An electron and a repulsive charge in a hard sphere with a cubic field and an axial octupole

In atomic units and without spin, H = ½p² + 1/r − 8(x⁴ + y⁴ + z⁴ − 3x²y² − 3y²z² − 3z²x²) + 5(2z³ − 3x²z − 3y²z) in the continuum ball r < 1, with ψ = 0 at its wall. Enclose E, the lowest level with L_z ≡ 1 mod 4. Levels are counted within that sector.

Bounds are rounded outwards (lower ones and floors down, upper ones up). Gaps come from the printed numbers.

Split off U = −8(x⁴ + y⁴ + z⁴ − 3x²y² − 3y²z² − 3z²x²) + 5(2z³ − 3x²z − 3y²z), which is at least −8 − 10 = −18 in the ball. The rest separates, and local energies bound its first levels:
level | orbital (m) | at least | with U = −18
1 | 2p (1) | 11.92 | −6.08
2 | 3d (1) | 18.23 | 0.23
3 | 4f (−3) | 25.92 | 7.92
4 | 4f (1) | 25.92 | 7.92
5 | 3p (1) | 32.17 | 14.17
6 | 5g (−3) | 34.91 | 16.91
7 | 5g (1) | 34.91 | 16.91
8 | 4d (1) | 43.38 | 25.38

Try f = r(1 − r)Y(1, 1), where Y(ℓ, m) are normalized spherical harmonics with Condon–Shortley signs.
  (x⁴ + y⁴ + z⁴ − 3x²y² − 3y²z² − 3z²x²)Y(1, 1) = r⁴[−(√14/21)Y(3, 1) − (√210/63)Y(3, −3) + (5√462/462)Y(5, 5) + (√55/33)Y(5, 1) + (√2310/1386)Y(5, −3)], and ⟨r⁴⟩ = 7/33.
  (2z³ − 3x²z − 3y²z)Y(1, 1) = r³[−(6√5/35)Y(2, 1) + (2√30/21)Y(4, 1)], and ⟨r³⟩ = 7/24.
With ⟨½p²⟩ = 21/2 and ⟨1/r⟩ = 7/4, E ≤ 10.5 + 1.75 ≤ 12.25, and the variance is 30.66. Temple's bound E ≥ ⟨H⟩ − variance/(ρ − ⟨H⟩) needs a floor ρ under level 2 but above ⟨H⟩, and 0.23 is too low.

To raise it, replace U by sU − 18(1 − s), so that every level rises with s. A floor ρ for one level then stays valid at larger s. There, each negative root of (H − ρ)v = μ(H − ρ)²v in a basis gives a floor ρ + 1/μ for one of the levels below (Lehmann). With 308 polynomials, and each s chosen beforehand from their Ritz values:
s | floor used | new floors, from level 1 | seconds, given the matrices
0.4 | 25.38 for level 8 | 1.10, 7.56, 14.94, 15.16, 21.33, 24.00, 24.34 | 0.3
0.5 | 24.00 for level 6 | 2.90, 9.39, 16.69, 16.96, 23.11 | 0.05
0.8 | 23.11 for level 5 | 8.25, 14.88, 21.91, 22.36 | 0.04
1 | 21.91 for level 3 | 11.82, 18.54 | 0.03
With ρ = 18.54 as the floor for level 2, the single function f gives E ≥ 12.250 − 30.66/6.29 ≥ 7.3. Two orthogonal functions, each normalized, do better:
function | row of H | row of H² | coefficient
r(1 − r)Y(1, 1) | 12.250, 2.130 | 180.72, 200.28 | 15
r(1 − r)(r − 5/8)Y(1, 1) | 2.130, 34.950 | 200.28, 1744.91 | −2
That mixture has ⟨H⟩ ≈ 2768.25/229 ≈ 12.088, ⟨H²⟩ ≈ 35624.84/229 ≈ 155.57 and variance 9.45, so 10.6 ≤ E ≤ 12.1.

Lehmann's lower bound is Temple's for the best mixture. Here it and Ritz's upper bound use polynomials in r, x, y and z that vanish at the wall, and Δ ≈ 6.72 is the distance to level 2.
degree | functions | Lehmann from 18.54 | Ritz | gap/Δ | seconds, given the matrices
2 | 1 | 7.3 | 12.3 | 0.74 | 0.004
3 | 3 | 10.6 | 12.1 | 0.22 | 0.005
4 | 7 | 11.65 | 11.87 | 0.033 | 0.004
5 | 13 | 11.73 | 11.84 | 0.016 | 0.003
6 | 22 | 11.798 | 11.825 | 0.0040 | 0.005
8 | 50 | 11.82163 | 11.82215 | 7.7e-5 | 0.006
10 | 95 | 11.822074 | 11.822103 | 4.3e-6 | 0.01
12 | 161 | 11.82210069 | 11.82210121 | 7.7e-8 | 0.02
The first floor, 0.23, is below E itself.

The best function has ⟨x⁴ + y⁴ + z⁴ − 3x²y² − 3y²z² − 3z²x²⟩ ≈ 0.00769 (f has 0) and ⟨2z³ − 3x²z − 3y²z⟩ ≈ −0.0289 (f has 0), and its largest weights are 0.9907 on Y(1, 1), 0.0063 on Y(2, 1), 0.0012 on Y(4, 1), 9.0e-4 on Y(3, −3) and 5.5e-4 on Y(3, 1) (uncertified).

Scaling the applied fields:
factor | steps in s | level 2's floor before | after | lower | upper
0.1 | 1 | 16.43 | 18.26 | 11.9254 | 11.9255
0.3 | 1 | 12.83 | 18.33 | 11.9169 | 11.9170
0.7 | 2 | 5.63 | 18.45 | 11.8749 | 11.8750
1 | 4 | 0.23 | 18.54 | 11.8221 | 11.8222
1.3 | 5 | −5.17 | 18.61 | 11.7514 | 11.7515